Low levels of a sum of two powers in four dimensions, bounded by tangent power laws

In the continuum in four dimensions, H = −∇² + V(r) (ħ = 1, mass ½), with V(r) = r^(3/2) + 4r. A level (n,ℓ) has n radial nodes and angular momentum ℓ. Bound (0,0), (0,1), (1,0), (0,2), (0,3), (2,0), (0,4), (2,1) and (1,3), with errors relative to each level's kinetic energy.

Bounds are rounded outwards (lower ones down, upper ones up). Errors and gaps come from the printed numbers.

Here V′ = 4 + 1.5√r is positive, and V″ = 0.75/√r. If V is a convex function of h(r), each tangent c + a h lies below V and bounds every level from below, by min–max. Concavity gives upper bounds. Any contact radius t is valid. The tables round the best t, and give the tangent's a and c, the level in the potential a h, and the bound that results. Errors are measured from the middle of the node count's intervals, in the last table.

For h = −1/r, rV″ + 2V′ = 8 + 3.75√r is positive, so V is convex in h. Then a = 4t² + 1.5t^(5/2) and c = 8t + 2.5t^(3/2). The Coulomb levels give E ≥ c − 0.25a²/N², with N = n + ℓ + 1.5. This is best where t³V′ = 4t³ + 1.5t^(7/2) equals 2N².
level | N | t | a | c | level of a h | lower | error
(0,0) | 1.5 | 0.94 | 4.8194 | 9.798 | −2.581 | 7.21 | 43%
(0,1) | 2.5 | 1.3 | 9.650 | 14.106 | −3.725 | 10.38 | 28%
(1,0) | 2.5 | 1.3 | 9.650 | 14.106 | −3.725 | 10.38 | 69%
(0,2) | 3.5 | 1.61 | 15.302 | 17.987 | −4.779 | 13.20 | 21%
(0,3) | 4.5 | 1.88 | 21.4068 | 21.484 | −5.657 | 15.82 | 16%
(2,0) | 3.5 | 1.61 | 15.302 | 17.987 | −4.779 | 13.20 | 78%
(0,4) | 5.5 | 2.1 | 27.226 | 24.408 | −6.126 | 18.28 | 14%
(2,1) | 4.5 | 1.88 | 21.4068 | 21.484 | −5.657 | 15.82 | 65%
(1,3) | 5.5 | 2.1 | 27.226 | 24.408 | −6.126 | 18.28 | 37%

For h = r², rV″ − V′ = −4 − 0.75√r is negative, so V is concave in h. Then a = 2/t + 0.75/√t and c = 2t + 0.25t^(3/2). The oscillator gives E ≤ c + M√a, with M = 4n + 2ℓ + 4. This is best where t³V′ = 4t³ + 1.5t^(7/2) equals 0.5M².
level | M | t | a | c | level of a h | upper | error
(0,0) | 4 | 1.13 | 2.475 | 2.560 | 6.293 | 8.86 | 11%
(0,1) | 6 | 1.46 | 1.9906 | 3.361 | 8.465 | 11.83 | 7.5%
(1,0) | 8 | 1.75 | 1.7098 | 4.079 | 10.461 | 14.54 | 15%
(0,2) | 8 | 1.75 | 1.7098 | 4.079 | 10.461 | 14.54 | 5.5%
(0,3) | 10 | 2 | 1.5303 | 4.707 | 12.371 | 17.08 | 4.4%
(2,0) | 12 | 2.3 | 1.3641 | 5.472 | 14.015 | 19.49 | 15%
(0,4) | 12 | 2.3 | 1.3641 | 5.472 | 14.015 | 19.49 | 3.7%
(2,1) | 14 | 2.5 | 1.2743 | 5.988 | 15.804 | 21.80 | 14%
(1,3) | 14 | 2.5 | 1.2743 | 5.988 | 15.804 | 21.80 | 8.9%

For h = r, V″ = 0.75/√r is positive, so V is convex in h. Then a = 4 + 1.5√t and c = −0.5t^(3/2). By scaling, E ≥ c + ε a^(2/3), where ε is a node-count bound for −∇² + r.
level | ε | t | a | c | level of a h | lower | error
(0,0) | 2.872 | 1.08 | 5.5588 | −0.5612 | 9.0124 | 8.451 | 2.0%
(0,1) | 3.8175 | 1.42 | 5.78746 | −0.8461 | 12.3056 | 11.459 | 1.5%
(1,0) | 4.493 | 1.65 | 5.9268 | −1.060 | 14.715 | 13.65 | 3.2%
(0,2) | 4.6581 | 1.71 | 5.96150 | −1.1181 | 15.3148 | 14.196 | 1.2%
(0,3) | 5.429 | 1.98 | 6.11069 | −1.3931 | 18.1460 | 16.752 | 1.0%
(2,0) | 5.8671 | 2.1 | 6.1737 | −1.522 | 19.745 | 18.22 | 3.7%
(0,4) | 6.1486 | 2.2 | 6.22486 | −1.6316 | 20.8064 | 19.174 | 0.87%
(2,1) | 6.5415 | 2.4 | 6.3238 | −1.859 | 22.370 | 20.51 | 3.4%
(1,3) | 6.6696 | 2.4 | 6.3238 | −1.859 | 22.808 | 20.94 | 2.3%

For h = r^(3/2), rV″ − V′/2 = −2 is negative, so V is concave in h. Then a = 8/(3√t) + 1 and c = 4t/3. By scaling, E ≤ c + ε a^(4/7), where ε is a node-count bound for −∇² + r^(3/2).
level | ε | t | a | c | level of a h | upper | error
(0,0) | 3.4934 | 1.11 | 3.5311 | 1.480 | 7.184 | 8.67 | 5.2%
(0,1) | 4.9868 | 1.44 | 3.2222 | 1.920 | 9.732 | 11.66 | 3.4%
(1,0) | 6.2805 | 1.71 | 3.0393 | 2.280 | 11.854 | 14.14 | 6.6%
(0,2) | 6.409 | 1.73 | 3.02743 | 2.307 | 12.070 | 14.38 | 2.4%
(0,3) | 7.7803 | 2 | 2.8856 | 2.667 | 14.256 | 16.93 | 1.9%
(2,0) | 8.8761 | 2.2 | 2.7979 | 2.933 | 15.979 | 18.92 | 6.8%
(0,4) | 9.1125 | 2.2 | 2.7979 | 2.933 | 16.405 | 19.34 | 1.5%
(2,1) | 10.161 | 2.4 | 2.72133 | 3.200 | 18.005 | 21.21 | 5.9%
(1,3) | 10.27 | 2.4 | 2.7213 | 3.200 | 18.198 | 21.40 | 3.7%

A validated node count gives the true levels. They are shown with the gap between the best bounds above, the uncertified kinetic energy and mean radius, and the local power 1 + rV″/V′ there:
level | E between | envelope gap | ⟨T⟩ | ⟨r⟩ | power
(0,0) | 8.5129 and 8.5130 | 7.2% | 3.03 | 1.08 | 1.14
(0,1) | 11.5206 and 11.5207 | 4.9% | 4.13 | 1.41 | 1.15
(1,0) | 13.810 and 13.812 | 9.8% | 4.98 | 1.64 | 1.16
(0,2) | 14.2575 and 14.2576 | 3.6% | 5.13 | 1.71 | 1.16
(0,3) | 16.8130 and 16.8131 | 2.9% | 6.08 | 1.98 | 1.17
(2,0) | 18.465 and 18.466 | 10% | 6.71 | 2.11 | 1.18
(0,4) | 19.2348 and 19.2349 | 2.4% | 6.97 | 2.22 | 1.18
(2,1) | 20.764 and 20.765 | 9.3% | 7.56 | 2.34 | 1.18
(1,3) | 21.115 and 21.116 | 6.0% | 7.68 | 2.39 | 1.18

Of the eight steps between these levels in order of energy, the envelopes prove (0,0) < (0,1), (0,1) < (1,0), (1,0) < (0,2), (0,2) < (0,3), (0,3) < (2,0), (2,0) < (0,4) and (0,4) < (2,1).